Random springs in a harmonic square lattice: the zero-point energy

Atoms of mass 1 on an infinite square lattice move in two dimensions. A spring along the unit vector d costs ½K(d·(x_i − x_j))², with K = 3 to first neighbours (2 springs per atom) and K = 1 to second neighbours (2 springs per atom). Independently, with probability 3/4, each spring has its stiffness multiplied by 1/4.
Bound the quantum ground-state energy per atom, e, with ħ = 1.

Bounds and ranges, including those in percent, are rounded outwards (lower ends down, upper ends up). Gaps and other percentages come from the printed bounds.

Let ξ = 1 or 1/4 be the factor on a spring's stiffness, so that ξ_k = ⟨ξᵏ⟩ = 7/16, 19/64, 67/256, 259/1024, 1027/4096. With D the force-constant matrix in mass-weighted coordinates, e = ½ tr √D per atom. This is 2.68239 to 2.68270 if every ξ = 1, and 1.34119 to 1.34135 if every ξ = 1/4. It is jointly concave in the ξ's and, as a trace norm, jointly convex in their square roots. By Jensen's inequality, the uniform crystal with ξ = 7/16 gives e ≤ 1.7745, and that with ξ = 25/64 = ⟨√ξ⟩² gives e ≥ 1.6764. The latter is also the energy of two pure domains, up to rounding.

At most μ₀ = 2 modes per atom can have ω > 0. The moments μ_k = tr Dᵏ per atom are sums over closed walks on the springs. Staying on one has the weight K(1/m_i + 1/m_j), and stepping to another at the same atom ±K/m times the cosine of their angle. Using one spring j times brings a factor ξ_j:
μ₁ = 16ξ₁ = 7
μ₂ = 80ξ₂ + 88ξ₁² = 1299/32
μ₃ = 448ξ₃ + 1248ξ₁ξ₂ + 288ξ₁³ = 38843/128
μ₄ = 2624ξ₄ + 9088ξ₁ξ₃ + 4176ξ₂² + 8576ξ₁²ξ₂ + 468ξ₁⁴ ≈ 2576.798
μ₅ = 15616ξ₅ + 65920ξ₁ξ₄ + 61760ξ₂ξ₃ + 79360ξ₁²ξ₃ + 68800ξ₁ξ₂² + 33360ξ₁³ξ₂ + 630ξ₁⁵ ≈ 23476.35

Now 2e sums ω over the modes, and μ_k sums ω²ᵏ. By Hölder's inequality, e ≤ ½√(μ₀μ₁) ≤ 1.8709 and e ≥ ½√(μ₁³/μ₂) ≥ 1.4534. Polynomials that are nonnegative for ω ≥ 0 and have no odd power beyond ω, summed over the modes, do better:
(ω − 1.5)²(ω − 3)²(ω² + 9ω + 24.75) = ω⁶ − 27ω⁴ + 379.6875ω² − 820.125ω + 501.1875 ≥ 0, so 1640.25e ≤ 501.1875μ₀ + 379.6875μ₁ − 27μ₂ + μ₃, or e ≤ 1.7483.
ω(ω − 1.5)²(ω − 3)²(44ω³ + 396ω² + 1251ω + 1458) = 44ω⁸ − 1026ω⁶ + 8322.75ω⁴ − 33716.25ω² + 29524.5ω ≥ 0, so 59049e ≥ 33716.25μ₁ − 8322.75μ₂ + 1026μ₃ − 44μ₄, or e ≥ 1.6280.

Such polynomials with n double roots need the moments up to μ_2n, and the best roots are Gauss nodes. The moments are exact, from an expansion in the fluctuations of ξ with the listed number of terms.
n | μ_2n/μ_(2n−1) | terms | e ≥ | e ≤ | gap/upper bound | seconds from n − 1 to n
2 | 8.49 | 756 | 1.640 | 1.746 | 6.1% | 0.004
3 | 9.53 | 10172 | 1.681 | 1.728 | 2.7% | 0.02
4 | 10.1 | 116602 | 1.6992 | 1.7211 | 1.3% | 0.3
5 | 10.5 | 1370718 | 1.7055 | 1.7190 | 0.79% | 4
In all, 1.7055 ≤ e ≤ 1.7190.

The random mixture lies 1.7% to 2.6% above two pure domains. At other probabilities, with n = 4:
probability | μ₁ | μ₂ | e ≥ | e ≤ | excess over domains
0.1 | 14.8 | 147.795 | 2.5555 | 2.5707 | 0.2% to 0.9%
0.25 | 13 | 119.34375 | 2.3730 | 2.3902 | 1.0% to 1.9%
0.5 | 10 | 76.875 | 2.0485 | 2.0690 | 1.8% to 2.9%
0.9 | 5.2 | 21.795 | 1.4789 | 1.4996 | 0.2% to 1.7%